A renormalized lower bound for the spin-1 Ising chain with single-ion anisotropy, a field along z and biquadratic exchange

Each site n ∈ ℤ has a spin Sₙ of length 1 (ħ = 1), and

H = Σₙ [SˣₙSˣₙ₊₁ − 0.5 (Sᶻₙ)² − Sᶻₙ + 0.2 (Sₙ·Sₙ₊₁)²].

Bound the ground-state energy per site, e, by consistent marginals that a matrix-product tensor compresses.

Bounds are rounded outwards (lower ones down, upper ones up). Gaps come from the printed numbers.

Take the matrix-product state with A(+) = [[20, 0], [0, −8]], A(0) = [[0, 9], [−9, 0]] and A(−) = [[1, 0], [0, −4]]. On the entries 11, 12, 22 of a symmetric M, its transfer map M → ΣAMAᵀ is [[401, 0, 81], [0, −245, 0], [81, 0, 80]], with leading eigenvalue (481 + 39√85)/2 ≈ 420.28. Contracting with the fixed point [[0.808, 0], [0, 0.192]] (shown rounded) on both sides gives ⟨SˣₙSˣₙ₊₁⟩ = −0.24699, ⟨(Sᶻₙ)²⟩ = 0.91317, ⟨Sᶻₙ⟩ = 0.90458 and ⟨(Sₙ·Sₙ₊₁)²⟩ = 1.08483, so e ≤ −1.3911. Bond dimension χ = 32 gives e ≤ −1.39491. The best product state found has −1.34429, which puts the correlation energy at about 0.05062. Gaps to −1.39491, in brackets below, are fractions of that.

Minimizing the energy over density matrices of a window whose left and right marginals agree gives e ≥ −1.455 on 2 sites (119%), −1.420 on 3 (50%), −1.408 on 4 (26%) and −1.4017 on 5 (13%), the last in 2 s.

Beyond four sites, keep only ω = (1⊗W⊗1)ρ(1⊗W⊗1)ᵀ, of side 9χ², where W sends the inner spins to the product of their matrices: ++ → [[400, 0], [0, 64]], +0 → [[0, 180], [72, 0]], +− → [[20, 0], [0, 32]], 0+ → [[0, −72], [−180, 0]], 00 → [[−81, 0], [0, −81]], 0− → [[0, −36], [−9, 0]], −+ → [[20, 0], [0, 32]], −0 → [[0, 9], [36, 0]], −− → [[1, 0], [0, 16]], and so on. If R and L multiply in one more spin's matrix on the right and on the left, the next length's ω′ ⪰ 0 has tr_right ω′ = (1⊗R)ω(1⊗R)ᵀ and tr_left ω′ = (L⊗1)ω(L⊗1)ᵀ. The state is also averaged over the rotation by π about z, which the four-site ρ must respect. The true state meets all these conditions whatever the tensor, so each entry below is a lower bound on e. A column ends when it stalls, closes the gap or grows costly.

sites | side of ρ | the tensor above | a χ = 3 tensor with energy −1.39446
6 | 729 | −1.3990 (8.1%), 0.2 s | −1.3990 (8.1%), 3 s
8 | 6561 | −1.3966 (3.3%), 0.3 s | −1.3966 (3.3%), 4 s
12 | 3¹² | −1.39543 (1.0%), 0.5 s | −1.39531 (0.79%), 11 s
16 | 3¹⁶ | −1.39524 (0.65%), 0.8 s | −1.39511 (0.40%), 18 s
24 | 3²⁴ | −1.39520 (0.57%), 1 s | −1.39506 (0.30%), 29 s
32 | 3³² | −1.39520 (0.57%), 3 s | not run

Compression leaves a gap of 0.00015 at best in this table, 45 times smaller than the 0.00679 of five full sites. A random χ = 2 tensor gives −1.4014 (13%) on 12 sites. Altogether −1.39506 ≤ e ≤ −1.39491. The lower bound comes from the table's entry for 24 sites and χ = 3, and the upper from the state with χ = 32, by separate certificates that are not printed.

uncertified mean | optimum on 24 sites, χ = 3 | a trial state of large χ
SˣₙSˣₙ₊₁ | −0.2483 | −0.2468
(Sᶻₙ)² | 0.9160 | 0.9167
Sᶻₙ | 0.9044 | 0.9053
(Sₙ·Sₙ₊₁)² | 1.0783 | 1.0779